Quantum Max Cut on a square prism with all its sides capped, with weights

On 12 qubits, hᵢⱼ = (1 − SWAPᵢⱼ)/2 projects on a singlet. Bound the top eigenvalue λ of Σ w hᵢⱼ over the 28 edges:
w = 3 on 1–4, 1–12, 3–4, 3–11, 5–8, 5–12, 7–8, 7–11
w = 2 on 1–5, 1–9, 2–6, 2–9, 2–10, 3–7, 3–10, 4–8, 4–11, 4–12, 5–9, 6–9, 6–10, 7–10, 8–11, 8–12
w = 1 on 1–2, 2–3, 5–6, 6–7

Bounds are rounded outwards (lower ones down, upper ones up). Percentages come from the printed bounds, and the share of λ that the matching achieves is rounded down.

Any state's score bounds λ from below. A maximum cut, {1,3,6,8…12} | {2,4,5,7}, misses 1–9, 1–12, 3–10, 3–11, 6–9, 6–10, 8–11, 8–12, and scores 42/2 as a product state. Singlets on the matching 1–12, 2–9, 3–4, 5–8, 6–10, 7–11 leave 1/4 on the other edges, and score 16 + 44/4 = 27.

From above, a star of d edges has Σh ≤ (d+1)/2, so the positive parts of 2⟨h⟩ − 1 form a fractional matching. Its dual, yᵢ + yⱼ ≥ w with y = 2 on {1,3,5,7} and 1 on {2,4,6,8…12}, gives λ ≤ (60 + 16)/2 = 38.

Squares of Hermitian operators are nonnegative, and expand by h² = h and {hᵢⱼ, hᵢₖ} = (hᵢⱼ + hᵢₖ − hⱼₖ)/2. Images are under the 4 symmetries generated by (1 3)(5 7)(9 10)(11 12) and (1 5)(2 6)(3 7)(4 8).
  (2 − (h₁,₄ + h₃,₄ + h₄,₈))² = 4 − 2(h₁,₄ + h₃,₄ + h₄,₈) − 0.5(h₁,₃ + h₁,₈ + h₃,₈), weight 3, 2 images
  (3 − 2(h₁,₂ + h₁,₉ + h₂,₉))² = 9 − 6(h₁,₂ + h₁,₉ + h₂,₉), weight 1, 4 images
  (3 − 2(h₁,₄ + h₁,₁₂ + h₄,₁₂))² = 9 − 6(h₁,₄ + h₁,₁₂ + h₄,₁₂), weight 2, 4 images
  (3 − 2(h₁,₅ + h₁,₉ + h₅,₉))² = 9 − 6(h₁,₅ + h₁,₉ + h₅,₉), weight 1, 2 images
  (3 − 2(h₁,₅ + h₁,₁₂ + h₅,₁₂))² = 9 − 6(h₁,₅ + h₁,₁₂ + h₅,₁₂), weight 1, 2 images
  (3 − 2(h₂,₆ + h₂,₉ + h₆,₉))² = 9 − 6(h₂,₆ + h₂,₉ + h₆,₉), weight 1, 2 images
The weighted sum is ≥ 0, with constant 2×3×4 + 4×9 + 4×2×9 + 2×9 + 2×9 + 2×9 = 186. Dropping non-edges, each coefficient of −h should reach 6w:
  1–2, 2–3, 5–6, 6–7: 6
  1–4, 3–4, 5–8, 7–8: 3×2 + 2×6 = 18
  1–5, 3–7: 2×6 = 12
  1–9, 3–10, 5–9, 7–10: 2×6 = 12
  1–12, 3–11, 5–12, 7–11: 2×6 + 6 = 18
  2–6: 2×6 = 12
  2–9, 2–10, 6–9, 6–10: 2×6 = 12
  4–8: 2×3×2 = 12
  4–11, 4–12, 8–11, 8–12: 2×6 = 12
So λ ≤ 186/6 = 31.

Diagonalization certifies 28.6876 ≤ λ ≤ 28.6877. Measured from the lower end, the stars are 32% off and these squares 8.1%. At level k of a hierarchy, a semidefinite program finds the best sum of squares of degree-k polynomials in Paulis or swaps:
  Pauli level 1 (23 moments): λ ≤ 38.6261, 35% off
  swap level 1 (428 moments, 0.1 s): λ ≤ 29.6402, 3.3% off
  Pauli level 2 (428 moments, 0.4 s): λ ≤ 29.1708, 1.7% off

Uncertified ⟨h⟩ at swap level 1 (in brackets, the top eigenstate), for one edge of each symmetry class: 0.37 (0.34) on 1–2, 0.59 (0.53) on 1–4, 0.27 (0.27) on 1–5, 0.53 (0.55) on 1–9, 0.59 (0.60) on 1–12, 0.44 (0.53) on 2–6, 0.52 (0.45) on 2–9, 0.59 (0.63) on 4–8, 0.30 (0.29) on 4–11. The relaxation puts 17.566 on the 55 pairs within {1…11}, where a total spin ≥ 1/2 allows (11 − 1)(11 + 3)/8 = 17.5. That constraint with its symmetry images gives 29.6286, closing 1% of the gap.

Total spin 6 scores 0. For each lower total spin S, the top eigenvalue, and its bound from swap level 1 with ⟨hS²⟩ = S(S+1)⟨h⟩ imposed:
  S = 5, irrep [11,1], dimension 12 − 1 = 11: x/2 ≈ 8.943, where x³ − 37x² + 432x − 1612 = 0; bound 8.961
  S = 4, irrep [10,2], dimension 66 − 12 = 54: 16.076; bound 16.580
  S = 3, irrep [9,3], dimension 220 − 66 = 154: 21.507; bound 22.194
  S = 2, irrep [8,4], dimension 495 − 220 = 275: 25.591; bound 26.256
  S = 1, irrep [7,5], dimension 792 − 495 = 297: 27.809; bound 28.855
  S = 0, irrep [6,6], dimension 924 − 792 = 132: 28.688; bound 29.606
Only S = 0 and 1 have bounds reaching λ.

By the printed squares alone, the matching achieves 27/31 ≥ 87.0% of λ.